Boundary terms in a cluster bound for the Hubbard model on a chain with triangles, pentagons and four sites per cell at n = 1

Spin-½ electrons move on an infinite one-dimensional lattice with sites A, B, C and D in each cell. Each cell's bonds, with the far end's cell offset in brackets, are of four types:
  α: A–C, B–C
  β: C–D, C–D(1)
  γ: B–A(1)
  δ: D–D(1)
Coordination numbers are 2 for A and B, and 4 for C and D.

  H = −Σ_bonds t T_ij + Σ_sites U d_i,

with T_ij = Σ_σ (c†_iσ c_jσ + h.c.), n_i = n_i↑ + n_i↓ and d_i = n_i↑ n_i↓. Here t = 1 and U = 6. There is n = 1 electron per site, and e is the ground-state energy per site.

Take the cluster B0 C0 D0 A1 D1, with sites numbered 1 to 5 in that order. Sites are named by position, so B1 is site B of cell 1. Which equalities between the means of equivalent operators raise its lower bound on e most, starting from equal weights?

Bounds are rounded outwards (lower ones down, upper ones up). Gaps and percentages come from the printed numbers.

Averaging a ground state over the lattice's symmetries keeps its energy and gives equivalent terms equal means. The equivalent sites are A ~ B. So if a cluster operator h has the same total coefficient, for each type of term, as one cell of H − μ Σ n_i, then 4e − 4μ = ⟨h⟩, which is at least the lowest level λ of h over all sectors of particle number and Sᶻ. Each bound has its own best μ, and a cluster's means refer to a mixture of the lowest states of h with the right density. The cluster has the bonds α 12, β 23 25, γ 14, δ 35. Equal weights give
  h = −2 T_12 − (T_14 + T_23 + T_25 + T_35) + 6(d_1 + d_2 + d_4) + 3(d_3 + d_5) − μ[(n_1 + n_2 + n_4) + 0.5(n_3 + n_5)],
and e ≥ −0.8886 at μ ≈ 1.98. The largest sector has 100 states. Some of the means that should agree are (uncertified)
  d_1 0.131, d_4 0.021;
  n_1 1.031, n_4 1.002.

Upper bounds come from trial states. Uncorrelated sites, filled at random so as to minimize just the on-site terms, have energy 0. A Hartree–Fock state in a tripled cell (local spins up to 0.45, hardly any net spin) gives e ≤ −0.4159. Matrix-product states of bond dimension 16, 40 and 100 give e ≤ −0.5135, −0.5332 and −0.5383. A gap is the distance from a lower bound to −0.5383, relative to the energy 0.5383 gained over the uncorrelated sites.

If operators F and G are equivalent in the lattice, a multiple of F − G may be added to h, and the best one forces ⟨F⟩ = ⟨G⟩. We write S_i for the spin at i, P_ij = c†_i↑ c†_i↓ c_j↓ c_j↑ + h.c., X_ij = Σ_σ (c†_iσ c_jσ + h.c.) n_i,−σ, Y_ij = Σ_σ (c†_iσ c_jσ + h.c.)(n_i,−σ − n_j,−σ)² and S_ij = ½ c†_i σ c_j + h.c. (σ being the Pauli matrices). For the five types of operator whose means disagree most, among simple ones on up to three orbitals, imposing just the most violated relation gives
  n_1 T_45 − n_4 T_15, with mean 0.207: e ≥ −0.8845;
  T_45 − T_15, with mean 0.190: e ≥ −0.8842;
  n_4 d_1 − n_1 d_4, with mean 0.110: e ≥ −0.8333;
  d_1 − d_4, with mean 0.110: e ≥ −0.8513;
  n_5 d_1 − n_5 d_4, with mean 0.100: e ≥ −0.8560.
Each step below makes such trials and keeps the best, reoptimizing all coefficients. An arrow is a translation, and ~ another symmetry.
step | F | G | their sites | ⟨F⟩, ⟨G⟩ before | both after | lower bound | its rise as a share of the starting gap
1 | n_4 d_1 | n_1 d_4 | A1 B0 ~ B0 A1 | 0.118, 0.008 | 0.060 | −0.8333 | 16%
2 | n_4 | n_1 | A1 ~ B0 | 1.061, 0.961 | 1.015 | −0.8170 | 4.7%
3 | X_14 | X_41 | B0 A1 ~ A1 B0 | 0.440, 0.314 | 0.363 | −0.8056 | 3.3%
4 | S_1·S_45 | S_4·S_15 | B0 A1 D1 ~ A1 B0 D1 | 0.080, 0.014 | 0.047 | −0.8038 | 0.5%
5 | X_15 | X_45 | B0 D1 ~ A1 D1 | −0.100, −0.207 | −0.117 | −0.8003 | 1.0%
6 | T_45 | T_15 | A1 D1 ~ B0 D1 | −0.149, −0.210 | −0.203 | −0.7997 | 0.2%
7 | X_51 | X_54 | D1 B0 ~ D1 A1 | −0.029, −0.087 | −0.051 | −0.7973 | 0.7%
8 | X_25 | X_23 | C0 D1 ~ C0 D0 | 0.293, 0.262 | 0.277 | −0.7970 | 0.1%
9 | Y_15 | Y_45 | B0 D1 ~ A1 D1 | −0.115, −0.139 | −0.121 | −0.7965 | 0.1%
10 | n_4 T_15 | n_1 T_45 | A1 B0 D1 ~ B0 A1 D1 | −0.185, −0.200 | −0.191 | −0.7961 | 0.1%
11 | S_3·S_25 | S_5·S_23 | D0 C0 D1 ~ D1 C0 D0 | −0.137, −0.160 | −0.148 | −0.7959 | 0.1%
12 | Y_23 | Y_25 | C0 D0 ~ C0 D1 | 0.268, 0.250 | 0.259 | −0.7957 | 0.1%
13 | n_2 n_3 | n_2 n_5 | C0 D0 ~ C0 D1 | 0.952, 0.926 | 0.939 | −0.7955 | 0.1%
14 | d_1 | d_4 | B0 ~ A1 | 0.096, 0.089 | 0.093 | −0.7909 | 1.3%
15 | P_45 | P_15 | A1 D1 ~ B0 D1 | 0.005, 0.0001 | 0.001 | −0.7906 | 0.1%

At step 14 the largest mismatch, 0.015 between X_53 and X_35, would have gained 0.0003, against 0.0046 for the one kept. Steps 1, 3, 4, 5, 6, 7, 8, 9, 10, 11, 12, 13 and 15 bring in operators that h did not contain. Rounded to three decimals, the final certificate, at μ = 2.992, adds to h
  −0.484(n_4 d_1 − n_1 d_4) + 2.607(n_4 − n_1) − 0.197(X_14 − X_41) + 0.341(S_1·S_45 − S_4·S_15) + 0.416(X_15 − X_45) + 0.479(T_45 − T_15) + 0.254(X_51 − X_54) + 0.2(X_25 − X_23) + 0.109(Y_15 − Y_45) + 0.072(n_4 T_15 − n_1 T_45) + 0.131(S_3·S_25 − S_5·S_23) + 0.088(Y_23 − Y_25) + 0.063(n_2 n_3 − n_2 n_5) + 6.096(d_1 − d_4) + 0.534(P_45 − P_15).
With 0, 1, 2, … electrons the lowest levels are about 0.00, −7.01, −11.51, −13.85, −15.130, −15.130, −15.130, −13.81, −11.38, −7.18, 0.06. The proved minimum gives e ≥ [−15.1303 + 2.992 × 4]/4 ≥ −0.7906.

Optimizing the weights of H's terms imposes 5 relations and gives −0.8000. Whole families, with R_kij = c†_k↑ c†_k↓ (c_i↓ c_j↑ + c_j↓ c_i↑) + h.c., add to that:
family | more relations | lower bound | share of that gap closed
+ S_k·S_ij | 2 | −0.7977 | 0.9%
+ n_i d_j | 6 | −0.7979 | 0.8%
+ X_ij | 6 | −0.7987 | 0.5%
+ n_i n_j | 2 | −0.7991 | 0.3%
+ R_kij | 2 | −0.7996 | 0.2%
+ d_k S_i·S_j | 2 | −0.7997 | 0.1%
+ d_i d_j | 2 | −0.7997 | 0.1%
+ S_i·S_j | 2 | −0.7998 | 0.1%
+ the families on up to two orbitals together | 23 | −0.7924 | 2.9%
+ the families on up to three orbitals together | 35 | −0.7888 | 4.3%
The single families' largest mismatches at the optimized weights are S_1·S_45 0.081 against S_4·S_15 0.014; n_5 d_1 0.084 against n_5 d_4 0.069; X_15 −0.118 against X_45 −0.166; n_1 n_5 0.956 against n_4 n_5 0.941; R_415 −0.005 against R_145 −0.021; d_4 S_1·S_5 0.004 against d_1 S_4·S_5 0.001; d_1 d_5 0.008 against d_4 d_5 0.006; S_4·S_5 0.005 against S_1·S_5 −0.012.
The families n_k S_i·S_j, T_ij, P_ij, Y_ij, n_k T_ij and d_k T_ij, with eleven relations in all, gain next to nothing alone and have no row. The last row took 0.6 s from a warm start, and the 15 chosen relations reach 98% of its gain over their starting point.

The gap 0.2505 of the best bound splits among the terms of H by the difference of their uncertified means:
term | coefficient per site | mean in the bound | in the best trial state | part of the gap
d_i on A and B | 3 | 0.0932 | 0.0762 | −0.0510
d_i on C | 1.5 | 0.1052 | 0.1154 | 0.0153
d_i on D | 1.5 | 0.0969 | 0.1043 | 0.0111
T_ij on α bonds | −0.5 | 1.2423 | 0.6652 | 0.2886
T_ij on β bonds | −0.5 | 0.3991 | 0.6703 | −0.1356
T_ij on γ bonds | −0.25 | 0.6511 | 0.9999 | −0.0872
T_ij on δ bonds | −0.25 | 1.5520 | 0.7154 | 0.2092
These approximate parts add up to 0.2504.

Result: −0.7888 ≤ e ≤ −0.5383, a gap of 47%. The lower bound comes from adding the families on up to three orbitals together, by a separate certificate that is not shown. The best mean-field energy found, −0.4159, is too high by 0.1224 to 0.3729.